Three charges in a plane, odd under reflection: a lower bound from the local energy, built term by term

Particles 1 and 2 move in the xy plane with masses 1 and 4 and charges −1 and −1, around a fixed particle 3 of charge 4. The distances of 1 and 2 from 3 are a and b, and from each other u. Throughout, ∇² stands for Σ∇ᵢ²/mᵢ and ∇f·∇g for Σ∇ᵢf·∇ᵢg/mᵢ, summed over the moving particles. E is the lowest level with orbital angular momentum 0 whose spatial wave function is odd under y → −y. In units with ħ = 1, in which the Coulomb energy of unit charges at unit distance is 1,
  H = −∇²/2 + V, with V = −4/a − 4/b + 1/u.
A large variational calculation gives E ≈ −16.2787 (computed), and the continuum for this symmetry starts at −128/9 (the symmetry rules out s orbitals). The task is to prove a lower bound without a basis set.

The configurations are |a − b| ≤ u ≤ a + b. The cosines of the triangle's angles at 1, 2 and 3 are c₁ = (a² + u² − b²)/(2au), c₂ = (b² + u² − a²)/(2bu) and c = (a² + b² − u²)/(2ab). The Cartesian coordinates x₁, y₁, x₂, y₂ are measured from 3. The lowest state is unique and has no nodes beyond those that its symmetry forces, so it is χ times a function of a, b and u, where χ = x₁y₂ − y₁x₂. As ∇²χ = 0, ∇²(χf) = χΔf, where Δf = ∇²f + 2∇χ·∇f/χ. Then
  |∇a|² = 1, |∇b|² = 1/4, |∇u|² = 5/4, ∇a·∇b = 0, ∇a·∇u = c₁, ∇b·∇u = c₂/4, Δa = 3/a, Δb = 3/(4b), Δu = 15/(4u).

The local energy of φ = χ exp(−S) is
  W = Hφ/φ = V + ΔS/2 − |∇S|²/2.
For any state ψ of this form, integration by parts gives ⟨ψ|H − W|ψ⟩ = ∫|∇ψ − ψ∇φ/φ|²/2 ≥ 0, so E ≥ inf W (Barta's inequality). Here S must be finite inside the region. It may have cusps, but no kink across a surface, which would add a delta function to W. W is concave in the coefficients of S, so optimizing them is a convex problem with one constraint for each configuration, and only a few constraints are active. Adding a multiple of f to S changes W at the rate Δf/2 − ∇S·∇f. It can raise the best bound by at most its coefficient times the sum of these rates, weighted by the active constraints' Lagrange multipliers. Limits are for ε → 0⁺. Where W diverges, the constraint is that its leading coefficient is not negative, and the rates are those of that coefficient. The rates use the printed coefficients. Multipliers and optimized values are only computed. The multipliers add up to 1, apart from those where W diverges, and negligible ones are left out. “Proved” means that W ≥ the bound, with its denominators cleared, was verified rigorously for all configurations by Bernstein subdivision. Proved bounds are rounded down, and the gaps and their percentages come from the bounds and E as printed.

Start with S = αa + βb + γu, for which
  W = (3α − 8)/(2a) + (3β − 32)/(8b) + (15γ + 8)/(8u) − α²/2 − β²/8 − 5γ²/8 − αγc₁ − βγc₂/4.
With γ = 0, β = 10.67 and α = 2.67, E ≥ −17.8 is proved, which leaves a gap of 1.5 to the computed E.
At the optimum, the active constraints are:
  (1) a = 1/ε + 0.5, b = 0.5, u = 1/ε (particle 1 far away, in line on the same side of 3): W → −α²/2 − αγ − β²/8 + βγ/4 − 5γ²/8 + 3β/4 − 8, multiplier 1
  (2) a = 0.5 + ε, b = ε, u = 0.5 (particle 2 at 3, in line on the same side of 3): εW → 3β/8 − 4, multiplier 5.1
  (3) a = ε, b = 0.5 + ε, u = 0.5 (particle 1 at 3, in line on the same side of 3): εW → 3α/2 − 4, multiplier 1.8
Constraint (1) lies on a = 1/ε + ℓ, b = ℓ, u = 1/ε for some ℓ, where
  W → (3β − 32)/(8ℓ) − (α + γ)²/2 − (β − γ)²/8.

Each new term comes from a scan of simple ones, with constants sized from the variational wave function. Every candidate in turn is added, with all the coefficients roughly optimized, and one is picked by how much of the gap it closes, with a penalty for a long Δf. The other candidates shown are sampled afterwards, favouring those that gain, but leaving out any that beat it or nearly tie. Pairs of the candidates shown are tried too, though some may be skipped. A pair is kept only if it looks clearly better than those tried that include the term picked and have no tiny coefficient. The search also tries dropping a term that it added earlier, or changing any constant in it. These tries are reported only when they are adopted.

Round 1. About 170 candidates are tried for a term δf, including these:
  f = (a − b)²/(0.3 + u), Δf = 6(a − b)/(a(0.3 + u)) − 3(a − b)/(2b(0.3 + u)) + 5/(2(0.3 + u)) − 15(a − b)²/(4u(0.3 + u)²) + (a − b)(c₂ − 4c₁)/(0.3 + u)² + 5(a − b)²/(2(0.3 + u)³).
  f = b²/(1 + a + b + u), Δf = 2/(1 + a + b + u) − 3b²/(a(1 + a + b + u)²) − 15b²/(4u(1 + a + b + u)²) − b(7 + 4c₂)/(4(1 + a + b + u)²) + b²(5 + 4c₁ + c₂)/(1 + a + b + u)³.
  f = u²/(0.3 + u), Δf = 10/(0.3 + u) − 35u/(4(0.3 + u)²) + 5u²/(2(0.3 + u)³).
  f = a²/(b + u), Δf = 8/(b + u) − 3a²/(4b(b + u)²) − 15a²/(4u(b + u)²) − 4ac₁/(b + u)² + a²(3 + c₂)/(b + u)³.
With all the coefficients optimized again:
  f | rates at (1), (2), (3) | weighted sum | best δ | bound
  (a − b)²/(0.3 + u) | −1.5, −0.47, −1.9 | −7.3 | no gain (meaning under about 1% of what is left to gain)
  b²/(1 + a + b + u) | 0, 0, −0.094 | −0.17 | no gain
  u²/(0.3 + u) | −0.0025, 0, 0 | −0.0025 | no gain
  a²/(b + u) | −3.4, −0.38, 0 | −5.3 | −0.24 | −17.19
Keep a²/(b + u), so that S = αa + βb + γu + δa²/(b + u).
With δ = −0.24, γ = −0.13, β = 10.44 and α = 2.67, E ≥ −17.21 is proved, which leaves a gap of 0.93.
At the optimum, the active constraints are:
  (1) a = 1/ε, b = 1/ε² + 1/ε, u = 1/ε² (both far away, in line on the same side of 3): W → −α²/2 + αγ − β²/8 − βγ/4 − 5γ²/8, multiplier 0.76
  (2) a = 1/ε², b = 1/ε, u = 1/ε² + 1/ε (both far away, in line on opposite sides of 3): W → −α²/2 − αγ − αδ − β²/8 − βγ/4 + βδ/2 − 5γ²/8 − γδ/2 − δ², multiplier 0.24
  (3) a = ε, b = 0.5 + ε, u = 0.5 (particle 1 at 3, in line on the same side of 3): εW → 3α/2 − 4, multiplier 1.2
  (4) a = ε, b = 0.089ε, u = 1.089ε (both at 3, in line on opposite sides of 3): the coefficient of 1/ε in W, multiplier 0.62

Round 2. About 170 candidates are tried for a term ηf, including these:
  f = (u − a)³/(0.5 + b)², Δf = −9(u − a)²/(a(0.5 + b)²) + 45(u − a)²/(4u(0.5 + b)²) + 3(9 − 8c₁)(u − a)/(2(0.5 + b)²) − 3(u − a)³/(2b(0.5 + b)³) − 3c₂(u − a)²/(0.5 + b)³ + 3(u − a)³/(2(0.5 + b)⁴).
  f = a/(3 + b + u), Δf = 3/(a(3 + b + u)) − 3a/(4b(3 + b + u)²) − 15a/(4u(3 + b + u)²) − 2c₁/(3 + b + u)² + a(3 + c₂)/(3 + b + u)³.
  f = 1/(3 + a + b), Δf = −3/(a(3 + a + b)²) − 3/(4b(3 + a + b)²) + 5/(2(3 + a + b)³).
  f = ln(0.2 + a + b − u), Δf = 3/(a(0.2 + a + b − u)) + 3/(4b(0.2 + a + b − u)) − 15/(4u(0.2 + a + b − u)) − (5 − 4c₁ − c₂)/(2(0.2 + a + b − u)²).
  f = ln(0.3 + (b − u)²), Δf = 3(b − u)/(2b(0.3 + (b − u)²)) − 15(b − u)/(2u(0.3 + (b − u)²)) + (3 − c₂)/(0.3 + (b − u)²) + 2(b − u)²(c₂ − 3)/(0.3 + (b − u)²)².
  f = a/(1 + b + u), Δf = 3/(a(1 + b + u)) − 3a/(4b(1 + b + u)²) − 15a/(4u(1 + b + u)²) − 2c₁/(1 + b + u)² + a(3 + c₂)/(1 + b + u)³.
With all the coefficients optimized again:
  f | rates at (1), (2), (3), (4) | weighted sum | best η | bound
  (u − a)³/(0.5 + b)² | 14, −2.7, −1.1, 0 | 8.7 | 0.015 | −17.14
  a/(3 + b + u) | 0, 0, 0.38, 0.5 | 0.77 | 1.4 | −17.03
  1/(3 + a + b) | 0, 0, −0.12, −0.63 | −0.53 | −2.0 | −16.82
  ln(0.2 + a + b − u) | 0, 0, 7.5, 20 | 21 | 0.070 | −16.75
  ln(0.3 + (b − u)²) | 0, 0, 0, 0 | 0 | no gain
  a/(1 + b + u) | 0, 0, 0.75, 1.5 | 1.8 | 0.25 | −17.13
Keep ln(0.2 + a + b − u), so that S = αa + βb + γu + δa²/(b + u) + η ln(0.2 + a + b − u).
With η = 0.07, δ = −0.36, γ = −0.156, β = 10.16 and α = 2.7, E ≥ −16.77 is proved, which leaves a gap of 0.49.
At the optimum, the active constraints are:
  (1) a = 1/ε², b = 1/ε, u = 1/ε² + 1/ε (both far away, in line on opposite sides of 3): W → −α²/2 − αγ − αδ − β²/8 − βγ/4 + βδ/2 − 5γ²/8 − γδ/2 − δ², multiplier 0.4
  (2) a = 1/ε + 0.074, b = 0.077, u = 1/ε + 0.003 (particle 1 far away, 23° apart as seen from 3): multiplier 0.37
  (3) a = 0.43, b = 1/ε + 0.43, u = 1/ε (particle 2 far away, in line on the same side of 3): multiplier 0.17
  (4) a = 0.1, b = 0.23, u = 0.13 (in line on the same side of 3): multiplier 0.06
  (5) a = ε, b = 0.3ε, u = 1.3ε (both at 3, in line on opposite sides of 3): εW → 3α/2 + 5β/4 + 75γ/52 + 3845δ/3328 + 85η/13 − 646/39, multiplier 0.58
Constraint (3) lies on a = ℓ, b = 1/ε + ℓ, u = 1/ε for some ℓ, where
  W → (3α − 8)/(2ℓ) − (β + γ)²/8 + 3η/(2ℓ(0.2 + 2ℓ)) − 2η/(0.2 + 2ℓ)² − (α − γ + 2η/(0.2 + 2ℓ))²/2.

Round 3. About 170 candidates are tried for a term ζf, including these:
  f = ln(0.5 + a − b + u), Δf = 3/(a(0.5 + a − b + u)) − 3/(4b(0.5 + a − b + u)) + 15/(4u(0.5 + a − b + u)) − (5 + 4c₁ − c₂)/(2(0.5 + a − b + u)²).
  f = u²/(3 + a + b), Δf = 10/(3 + a + b) − 3u²/(a(3 + a + b)²) − 3u²/(4b(3 + a + b)²) − u(4c₁ + c₂)/(3 + a + b)² + 5u²/(2(3 + a + b)³).
  f = (a − b)²/(0.3 + u).
  f = b²/(2 + a + u)², Δf = 2/(2 + a + u)² − 6b²/(a(2 + a + u)³) − 15b²/(2u(2 + a + u)³) − 2bc₂/(2 + a + u)³ + 3b²(9 + 8c₁)/(2(2 + a + u)⁴).
  f = a²/(3 + a), Δf = 8/(3 + a) − 7a/(3 + a)² + 2a²/(3 + a)³.
  f = u²/(1 + a + b), Δf = 10/(1 + a + b) − 3u²/(a(1 + a + b)²) − 3u²/(4b(1 + a + b)²) − u(4c₁ + c₂)/(1 + a + b)² + 5u²/(2(1 + a + b)³).
With all the coefficients optimized again:
  f | rates at (1), (2), (3), (4), (5) | weighted sum | best ζ | bound
  ln(0.5 + a − b + u) | 0, 0, 7.0, 56, 3.4 | 6.5 | 0.056 | −16.63
  u²/(3 + a + b) | −4.9, 0.57, 3.0, 1.5, 0 | −1.1 | −0.044 | −16.72
  (a − b)²/(0.3 + u) | 5.9, −9.0, −6.5, −7.7, 0 | −2.5 | −0.11 | −16.58
  b²/(2 + a + u)² | 0, 0, 0, −0.31, 0 | −0.019 | no gain
  a²/(3 + a) | −2.2, −2.2, 0.34, 1.1, 0 | −1.6 | −0.12 | −16.68
  u²/(1 + a + b) | −4.9, 0.57, 3.0, 3.9, 0 | −1.0 | −0.046 | −16.72
Keep (a − b)²/(0.3 + u), so that S = αa + βb + γu + δa²/(b + u) + η ln(0.2 + a + b − u) + ζ(a − b)²/(0.3 + u).
With ζ = −0.1, η = 0.05, δ = −0.14, γ = −0.166, β = 10.33 and α = 2.485, E ≥ −16.6 is proved, which leaves a gap of 0.32.
At the optimum, the active constraints are:
  (1) a = 1.491, b = 0.115, u = 1.404 (39° apart as seen from 3): multiplier 0.57
  (2) a = 1/ε², b = 1/ε, u = 1/ε² + 1/ε (both far away, in line on opposite sides of 3): multiplier 0.4
  (3) a = 0.057, b = 0.199, u = 0.142 (in line on the same side of 3): multiplier 0.03
  (4) a = ε, b = 0.25ε, u = 1.25ε (both at 3, in line on opposite sides of 3): εW → 1.5α + 1.5β + 1.5γ + 28δ/27 + 7.5η − 19.2, multiplier 0.51

Round 4. About 170 candidates are tried for a term κf, including these:
  f = u²/(1 + a + b)², Δf = 10/(1 + a + b)² − 6u²/(a(1 + a + b)³) − 3u²/(2b(1 + a + b)³) − 2u(4c₁ + c₂)/(1 + a + b)³ + 15u²/(2(1 + a + b)⁴).
  f = 1/(1 + a + b), Δf = −3/(a(1 + a + b)²) − 3/(4b(1 + a + b)²) + 5/(2(1 + a + b)³).
  f = (a − b)²/(0.3 + a + b), Δf = 6(a − b)/(a(0.3 + a + b)) − 3(a − b)/(2b(0.3 + a + b)) + 5/(2(0.3 + a + b)) − 3(a − b)²/(a(0.3 + a + b)²) − 3(a − b)²/(4b(0.3 + a + b)²) − 3(a − b)/(0.3 + a + b)² + 5(a − b)²/(2(0.3 + a + b)³).
  f = ln(0.3 + a + b), Δf = 3/(a(0.3 + a + b)) + 3/(4b(0.3 + a + b)) − 5/(4(0.3 + a + b)²).
With all the coefficients optimized again:
  f | rates at (1), (2), (3), (4) | weighted sum | best κ | bound
  u²/(1 + a + b)² | 0.72, 0, 3.0, 0 | 0.50 | 0.40 | −16.49
  1/(1 + a + b) | 0.15, 0, −14, −3 | −1.9 | −0.30 | −16.41
  (a − b)²/(0.3 + a + b) | −1.7, 6.0, −11, 0 | 1.1 | 0.12 | −16.51
  ln(0.3 + a + b) | −0.45, 0, 39, 10 | 6.0 | 0.091 | −16.40
Keep ln(0.3 + a + b), so that S = αa + βb + γu + δa²/(b + u) + η ln(0.2 + a + b − u) + ζ(a − b)²/(0.3 + u) + κ ln(0.3 + a + b).
With κ = 0.09, ζ = −0.14, η = −0.003, δ = −0.05, γ = −0.19, β = 10.38 and α = 2.41, E ≥ −16.403 is proved, which leaves a gap of 0.12.
At the optimum, the active constraints are:
  (1) a = 0.947, b = 0.143, u = 0.92 (75° apart as seen from 3): multiplier 0.814
  (2) a = 0.37, b = 0.1, u = 0.47 (in line on opposite sides of 3): multiplier 0.13
  (3) a = 0.15, b = 0.3, u = 0.45 (in line on opposite sides of 3): multiplier 0.03
  (4) a = 1/ε², b = 1/ε, u = 1/ε² + 1/ε (both far away, in line on opposite sides of 3): multiplier 0.02
  (5) a = 1/ε, b = 1/ε² + 1/ε, u = 1/ε² (both far away, in line on the same side of 3): W → −α²/2 + αγ + αζ − β²/8 − βγ/4 − βζ/4 − 5γ²/8 − 5γζ/4 − 5ζ²/8, multiplier 0.006

Round 5. The term a²/(b + u) now adds little, as the others alone can reach −16.403.
Drop it, so that S = αa + βb + γu + η ln(0.2 + a + b − u) + ζ(a − b)²/(0.3 + u) + κ ln(0.3 + a + b).
With κ = 0.1, ζ = −0.18, η = −0.004, γ = −0.175, β = 10.36 and α = 2.37, E ≥ −16.409 is proved, which leaves a gap of 0.13.
At the optimum, the active constraints are:
  (1) a = 0.957, b = 0.131, u = 0.916 (68° apart as seen from 3): multiplier 0.74
  (2) a = 0.41, b = 0.12, u = 0.53 (in line on opposite sides of 3): multiplier 0.12
  (3) a = 0.25, b = 0.21, u = 0.46 (in line on opposite sides of 3): multiplier 0.09
  (4) a = 1/ε², b = 1/ε, u = 1/ε² + 1/ε (both far away, in line on opposite sides of 3): W → −α²/2 − αγ − αζ − β²/8 − βγ/4 + 3βζ/4 − 5γ²/8 − γζ/4 − 13ζ²/8, multiplier 0.05

Round 6. About 160 candidates are tried for a term δf, including these:
  f = (a − b)/(1 + u), Δf = 3/(a(1 + u)) − 3/(4b(1 + u)) − 15(a − b)/(4u(1 + u)²) + (c₂ − 4c₁)/(2(1 + u)²) + 5(a − b)/(2(1 + u)³).
  f = (a − b)/(3 + u), Δf = 3/(a(3 + u)) − 3/(4b(3 + u)) − 15(a − b)/(4u(3 + u)²) + (c₂ − 4c₁)/(2(3 + u)²) + 5(a − b)/(2(3 + u)³).
  f = 1/(3 + a + b).
  f = ln(3 + b² + u²), Δf = (36 + a² + 10b² + 6u²)/(3 + b² + u²)².
  f = (u − a)³/(0.05 + b)², Δf = −9(u − a)²/(a(0.05 + b)²) + 45(u − a)²/(4u(0.05 + b)²) + 3(9 − 8c₁)(u − a)/(2(0.05 + b)²) − 3(u − a)³/(2b(0.05 + b)³) − 3c₂(u − a)²/(0.05 + b)³ + 3(u − a)³/(2(0.05 + b)⁴).
With all the coefficients optimized again:
  f | rates at (1), (2), (3), (4) | weighted sum | best δ | bound
  (a − b)/(1 + u) | −0.67, 0.55, 2.8, 0 | −0.18 | −0.12 | −16.393
  (a − b)/(3 + u) | −0.27, 0.24, 1.2, 0 | −0.063 | −0.24 | −16.393
  1/(3 + a + b) | 0.039, −0.13, −0.21, 0 | −0.0056 | −0.24 | −16.402
  ln(3 + b² + u²) | 0.57, 0.0072, 0.066, 0 | 0.43 | 0.23 | −16.353
  (u − a)³/(0.05 + b)² | −0.76, −4.2, −7.9, −2.7 | −1.9 | −0.0038 | −16.397
Keep ln(3 + b² + u²), so that S = αa + βb + γu + η ln(0.2 + a + b − u) + ζ(a − b)²/(0.3 + u) + κ ln(0.3 + a + b) + δ ln(3 + b² + u²).
With δ = 0.23, κ = 0.13, ζ = −0.19, η = −0.002, γ = −0.275, β = 10.323 and α = 2.322, E ≥ −16.357 is proved, which leaves a gap of 0.078.
At the optimum, the active constraints are:
  (1) a = 0.581, b = 0.113, u = 0.536 (61° apart as seen from 3): multiplier 0.41
  (2) a = 1.49, b = 0.19, u = 1.5 (89° apart as seen from 3): multiplier 0.38
  (3) a = 1.62, b = 0.107, u = 1.727 (in line on opposite sides of 3): multiplier 0.13
  (4) a = 0.22, b = 0.28, u = 0.5 (in line on opposite sides of 3): multiplier 0.08

Round 7. The term ln(0.2 + a + b − u) now adds little, as the others alone can reach −16.355.
Drop it, so that S = αa + βb + γu + ζ(a − b)²/(0.3 + u) + κ ln(0.3 + a + b) + δ ln(3 + b² + u²).
With δ = 0.24, κ = 0.14, ζ = −0.19, γ = −0.27, β = 10.306 and α = 2.304, E ≥ −16.358 is proved, which leaves a gap of 0.079.
At the optimum, the active constraints are:
  (1) a = 1.483, b = 0.167, u = 1.524 (101° apart as seen from 3): multiplier 0.52
  (2) a = 0.561, b = 0.11, u = 0.523 (64° apart as seen from 3): multiplier 0.42
  (3) a = 0.22, b = 0.29, u = 0.51 (in line on opposite sides of 3): multiplier 0.05
  (4) a = 0.2, b = 0.7, u = 0.9 (in line on opposite sides of 3): multiplier 0.01

Round 8. About 160 candidates are tried for a term ηf, including these:
  f = bu/(0.5 + b + u)², Δf = 15b/(4u(0.5 + b + u)²) + 3u/(4b(0.5 + b + u)²) + c₂/(2(0.5 + b + u)²) − b(25 + 2c₂)/(2(0.5 + b + u)³) − u(5 + 2c₂)/(2(0.5 + b + u)³) + 3bu(3 + c₂)/(0.5 + b + u)⁴.
  f = ln(0.5 + a − b + u).
  f = ln(10 + a² + u²), Δf = (180 + 10a² + 4b² + 9u²)/(10 + a² + u²)².
  f = u²/(a + b), Δf = 10/(a + b) − 3u²/(a(a + b)²) − 3u²/(4b(a + b)²) − u(4c₁ + c₂)/(a + b)² + 5u²/(2(a + b)³).
With all the coefficients optimized again:
  f | rates at (1), (2), (3), (4) | weighted sum | best η | bound
  bu/(0.5 + b + u)² | −0.16, 0.036, −0.43, −0.28 | −0.092 | −0.29 | −16.336
  ln(0.5 + a − b + u) | −0.87, 0.35, 2.6, 2.2 | −0.15 | −0.019 | −16.354
  ln(10 + a² + u²) | −0.49, 0.47, 0.28, −0.11 | −0.045 | −0.24 | −16.350
  u²/(a + b) | −1.5, 3.5, −5.6, −8.9 | 0.32 | 0.020 | −16.351
Keep bu/(0.5 + b + u)², so that S = αa + βb + γu + ζ(a − b)²/(0.3 + u) + κ ln(0.3 + a + b) + δ ln(3 + b² + u²) + ηbu/(0.5 + b + u)².
With η = −0.3, δ = 0.22, κ = 0.18, ζ = −0.204, γ = −0.267, β = 10.35 and α = 2.284, E ≥ −16.337 is proved, which leaves a gap of 0.058.
At the optimum, the active constraints are:
  (1) a = 0.619, b = 0.123, u = 0.612 (81° apart as seen from 3): multiplier 0.63
  (2) a = 1.42, b = 0.092, u = 1.512 (in line on opposite sides of 3): multiplier 0.15
  (3) a = 6, b = 3.1, u = 3.1 (15° apart as seen from 3): multiplier 0.13
  (4) a = 0.27, b = 0.8, u = 1.07 (in line on opposite sides of 3): multiplier 0.06
  (5) a = 1.35, b = 0.16, u = 1.41 (109° apart as seen from 3): multiplier 0.03

Round 9. About 160 candidates are tried for a term νf, including these:
  f = b/(5 + a + u), Δf = 3/(4b(5 + a + u)) − 3b/(a(5 + a + u)²) − 15b/(4u(5 + a + u)²) − c₂/(2(5 + a + u)²) + b(9 + 8c₁)/(2(5 + a + u)³).
  f = ln(0.5 + a + u), Δf = 3/(a(0.5 + a + u)) + 15/(4u(0.5 + a + u)) − (9 + 8c₁)/(4(0.5 + a + u)²).
  f = abu/(1 + a + b + u)³.
One more from the sample is left out, because its weighted sum of rates is unreliable.
With all the coefficients optimized again:
  f | rates at (1), (2), (3), (4), (5) | weighted sum | best ν | bound
  b/(5 + a + u) | 0.060, 0.18, −0.17, −0.32, −0.034 | 0.022 | 0.94 | −16.325
  ln(0.5 + a + u) | 0.0084, −1.5, −0.076, −0.69, −1.1 | −0.30 | −0.088 | −16.322
  abu/(1 + a + b + u)³ | −0.0028, 0.038, −0.0024, 0.037, −0.015 | 0.0054 | 0.55 | −16.335
Keep ln(0.5 + a + u), so that S = αa + βb + γu + ζ(a − b)²/(0.3 + u) + κ ln(0.3 + a + b) + δ ln(3 + b² + u²) + ηbu/(0.5 + b + u)² + ν ln(0.5 + a + u).
With ν = −0.09, η = −0.39, δ = 0.13, κ = 0.214, ζ = −0.203, γ = −0.192, β = 10.3632 and α = 2.2903, E ≥ −16.323 is proved, which leaves a gap of 0.044.

In all, S = 2.2903a + 10.3632b − 0.192u − 0.203(a − b)²/(0.3 + u) + 0.214 ln(0.3 + a + b) + 0.13 ln(3 + b² + u²) − 0.39bu/(0.5 + b + u)² − 0.09 ln(0.5 + a + u)
gives E ≥ −16.323. The gap is 2.9% of the first one, and 2.2% of the binding energy. Optimized, all the terms give −16.322, and leaving out one that was added earlier would give:
  without (a − b)²/(0.3 + u): −17.78
  without ln(0.3 + a + b): −17.01
  without ln(3 + b² + u²): −16.385
  without bu/(0.5 + b + u)²: −16.355